The C15–C16 π bond order in proflavine from density matrices under an energy cap

Proflavine, C₁₃H₁₁N₃, has the SMILES Nc1ccc2cc3ccc(N)cc3nc2c1, whose order numbers its heavy atoms. It is held planar, with these (y, z) in Å and their images under y → −y: N1 (4.80, 1.27), C2 (3.60, 0.58), C3 (3.64, −0.85), C4 (2.49, −1.58), C5 (1.21, −0.94), C6 (0, −1.64), C12 (−2.38, 1.23), C13 (−1.16, 0.51), N14 (0, 1.19), H on N1 (4.81, 2.28), H on N1 (5.68, 0.79). The other hydrogens lie on the outer bisectors, with C–H = 1.09 Å. Ĥ is the Coulomb Hamiltonian of 8 of its 18 valence π electrons (102 electrons in all are frozen) in 8 orbitals: π₆² π₇² π₈² π₉² of Hartree–Fock (RHF) in 6-31G, and the lowest 4 of the 7 virtual π combinations closest to the STO-3G space. Its rounded integrals define a finite-basis problem, not the continuum one. Energies are in mEh, with totals counted from E(RHF) = −661.806 Eh. The Fock levels are π₆ −353 (17% on C6), π₇ −337 (17% each on C12 and C16), π₈ −268 (17% each on C5 and C7), π₉ −254, π₁₀ 128 (25% on C6), π₁₁ 208 (20% each on C13 and C15), π₁₂ 248 (18% each on C4 and C8) and π₁₃ 309 (17% on N14). Percentages are uncertified weights of orbitals on atoms and, below, of vectors in excitations i → a of the RHF determinant (only the largest are listed).

ψ is the lowest of 900 ¹A₁ states (in C₂v), and A is the C15–C16 π bond order, ½(u†v + v†u) summed over spin, for their atomic p_x orbitals u and v, averaged over its C₂v images. Operators are projected on these states. Atomic orbitals are the valence STO-3G functions, projected on all valence π orbitals, inactive ones included, and Löwdin-orthogonalized. Enclose ⟨A⟩ in ψ by semidefinite programs over the 580 elements of the one- and two-electron density matrices, given the electron number N, the spin S and an upper bound U on the energy. Bounds are rounded outwards. Widths are taken from the printed bounds; other table entries, intermediate steps and diagnostics use unrounded values.

The one-electron matrix of A has the rounded eigenvalues −0.169, −0.127, 0 (×4), 0.083, 0.187, and the frozen electrons add 0.315. Filling the unrounded ones from either end with 4 pairs gives A₋ = −0.28 ≤ A ≤ A₊ = 0.86. Shell by shell, RHF gives 0.3146 (frozen electrons) + 2×0.0035 (π₆) + 2×0.1413 (π₇) − 2×0.0410 (π₈) − 2×0.0085 (π₉) ≈ 0.505. Every state has ⟨O†O⟩ ≥ 0 for O ~ aa (D), a†a† (Q) and a†a (G), and ⟨O†O + OO†⟩ ≥ 0 for aaa (T1) and a†aa (T2). For O ~ a†a that keep its spin and spatial symmetry, the eigenstate ψ also obeys 12 Brillouin equations ⟨[Ĥ, O]⟩ = 0 (B) and, being the lowest, stability, ⟨[O†, [Ĥ, O]]⟩ ≥ 0 (St). So ⟨A⟩ lies between the extremes of A over all density matrices that pass these tests and have ⟨Ĥ⟩ ≤ U; no gap is needed. With U = −35.85, from full CI, verified dual solutions give these intervals, whose widths are in units of 0.00117, the distance from RHF's 0.50513 to the uncertified true 0.50630:
conditions | largest block | seconds | energy ≥ | ⟨A⟩ | width
D and occupations ≤ 2 | 20 | 0.41 | −1574 | [−0.28, 0.86] | 970
DQ | 20 | 0.52 | −370 | [0.10, 0.72] | 530
DQG | 32 | 0.91 | −45.0 | [0.43, 0.57] | 120
DQG + B | 32 | 1.0 | −45.0 | [0.483, 0.526] | 37
DQG + T1 + T2 | 256 | 36 | −36.15 | [0.494, 0.519] | 21
DQG + T1 + T2 + B | 256 | 40 | −36.15 | [0.5031, 0.5094] | 5.4

B removes 69% of the DQG width. It cannot raise the energy bound, since the relaxed set is closed under orbital rotations. T1 and T2 take the distance from that bound to U from 9.15 to 0.3, for which a square-root law predicts a width of 0.14×√(0.3/9.15) ≈ 0.025; it is 0.025. Keeping occupations between 0 and 2, DQG + B gives [0.475, 0.532] without D, [0.478, 0.532] without Q and [0.12, 0.65] without G.

On states of this N and S, with the squares O†O sorted by O's spin, the DQG certificates read, with rounded multipliers, A − 0.43 ⪰ 0.00385(U − Ĥ) + squares, whose mean in ψ includes 39% from singlet G, 19% from triplet G and 14% from triplet D; and 0.57 − A ⪰ 0.00334(U − Ĥ) + squares, whose mean in ψ includes 40% from singlet G, 20% from triplet D and 17% from triplet G. DQG's extreme one-electron density matrices (uncertified) differ most in:
element | of A | at the minimum | in ψ | at the maximum
π₈–π₁₁ | 0.056 | −0.117 | −0.012 | 0.090
π₇–π₁₁ | 0.075 | −0.079 | 0.026 | 0.127
π₈–π₁₂ | 0.047 | −0.074 | 0.025 | 0.125
π₉–π₁₃ | 0.076 | −0.079 | 0.014 | 0.114
The minimum has |⟨[Ĥ, O]⟩| = 78 for the rotation of π₉ into π₁₃, and a violated doublet T2 condition, led by a†(π₁₀) a(π₁₃) a(π₉). The maximum has |⟨[Ĥ, O]⟩| = 84 for the rotation of π₉ into π₁₃, and a violated doublet T2 condition, led by a†(π₁₀) a(π₁₃) a(π₉).

Looser caps give these intervals, beside the extremes over genuine states under the same cap:
cap U | all ¹A₁ states (uncertified) | DQG | DQG + B | DQG + B + St
none | – | [−0.28, 0.86] | [−0.19, 0.77] | [0.02, 0.73]
0 (RHF) | [0.37, 0.63] | [0.35, 0.65] | [0.44, 0.56] | [0.44, 0.56]
−34.4 (CISD) | [0.480, 0.532] | [0.43, 0.58] | [0.481, 0.528] | [0.481, 0.528]
−35.85 (full CI) | [0.5050, 0.5076] | [0.43, 0.57] | [0.483, 0.526] | [0.483, 0.526]

Under the RHF cap, DQG + B gives a narrower interval than perfect knowledge of which density matrices belong to states would. With no cap, B and St leave 62% of DQG's interval, and B alone 84%. Every interval contains the RHF value, 0.50513, so the direction of the correlation shift is not decided.